Delsarte–Yudin bounds for 5 particles on the sphere S² with the soft-core repulsion 1/(1 + (r/1.2)³)

N = 5 classical particles lie on the unit sphere in ℝ³, and r is the chord between two. The energy E sums 1/(1 + (r/1.2)³) over all 10 pairs, and E₀ is its minimum. Particles may coincide.

Bounds, including those on the energy's second difference in N, are rounded outwards (lower ones down, upper ones up). Gaps and the slack on the trial come from the printed bounds.

Write 1/(1 + (r/1.2)³) as f(t), with t = x·y = 1 − r²/2. The zonal polynomials of S² are P₁ = t, P₂ = (3t² − 1)/2, P₃ = (5t³ − 3t)/2, P₄ = (35t⁴ − 30t² + 3)/8, P₅ = (63t⁵ − 70t³ + 15t)/8, … By the addition theorem, each structure factor S_k = 1 + (2/5) Σ_pairs P_k(t) is a sum of squares. For h = Σ c_k P_k,
E = 12.5 c₀ − 2.5 h(1) + Σ_pairs (f − h) + 2.5 Σ_(k≥1) c_k S_k,
so E₀ ≥ 12.5 c₀ − 2.5 h(1) if h ≤ f and c₁, c₂, … ≥ 0. Numerically f = 0.459 + 0.408 P₁ + 0.155 P₂ + 0.0232 P₃ − 0.0139 P₄ − 0.0148 P₅ − 0.00867 P₆ + … The negative P₄ term rules out h = f.

Linear programs find h, and interval arithmetic proves h ≤ f. The dual optimum (uncertified) gives a particle w partners at each contact point t, and its first negative S_k shows the least degree worth trying next.
degree | t (w) with w ≥ 0.01 | f(t) | lower bound | next S_k ≤ −0.002 (k ≤ 30) | seconds
1 | −0.25 (4) | 0.304 | 3.041 | S₂ = −0.63 | 0.08
2 | −1 (0.63), −0.111 (3.4) | 0.178, 0.343 | 3.1700 | S₅ = −0.29 | 0.05
5 | −0.967 (0.67), −0.105 (3.3) | 0.181, 0.345 | 3.1722 | – | 0.06

The best of 300 descents has, numerically, the point group D3h and 2 kinds of site (3 + 2). Its pairs lie at t = −1 (×1), −1/2 (×3), 0 (×6), where f = 0.1776, 0.2496, 0.3792. Its S_k start 0, 0.050, 1.1, 2.0, 0.49, 1.0. Its verified energy gives 3.1722 ≤ E₀ ≤ 3.2018. Random positions average 4.594, so the correlation energy (the amount that the upper bound saves) is 1.392. Relative to the correlation energy, the gap is 12% at degree 1, 2.3% at 2 and 2.1% at 5.

A short certificate is exactly
h = 0.4226 + 0.334 P₁ + 0.089 P₂,
with h ≤ f proved on 9 subintervals. It has h(1) = 0.8456 against f(1) = 1, so E₀ ≥ 3.1685. Its slack on the trial is 0.0333. From unrounded values, S₂ supplies 33.4% of that. The table shares out the rest, assigning the trial's pairs to the nearest local minimum of f − h.
t | P₁, P₂ | f | h | pairs | share of slack
−1 | −1, 1 | 0.1776 | 0.1776 | 1 | 0.1%
−0.11 | −0.11, −0.482 | 0.3431 | 0.3430 | 9 | 66.5%
1 | 1, 1 | 1.0000 | 0.8456 | 0 | 0%

The same h gives E₀ ≥ 0.2113N² − 0.4228N for every N.
N | lower | upper
3 | 0.633 | 0.749
4 | 1.6896 | 1.7046
5 | 3.1685 | 3.2018
6 | 5.0700 | 5.0839
7 | 7.394 | 7.551
With the best bounds for 5, this puts E₀(6) − 2E₀(5) + E₀(4) between 0.356 and 0.445.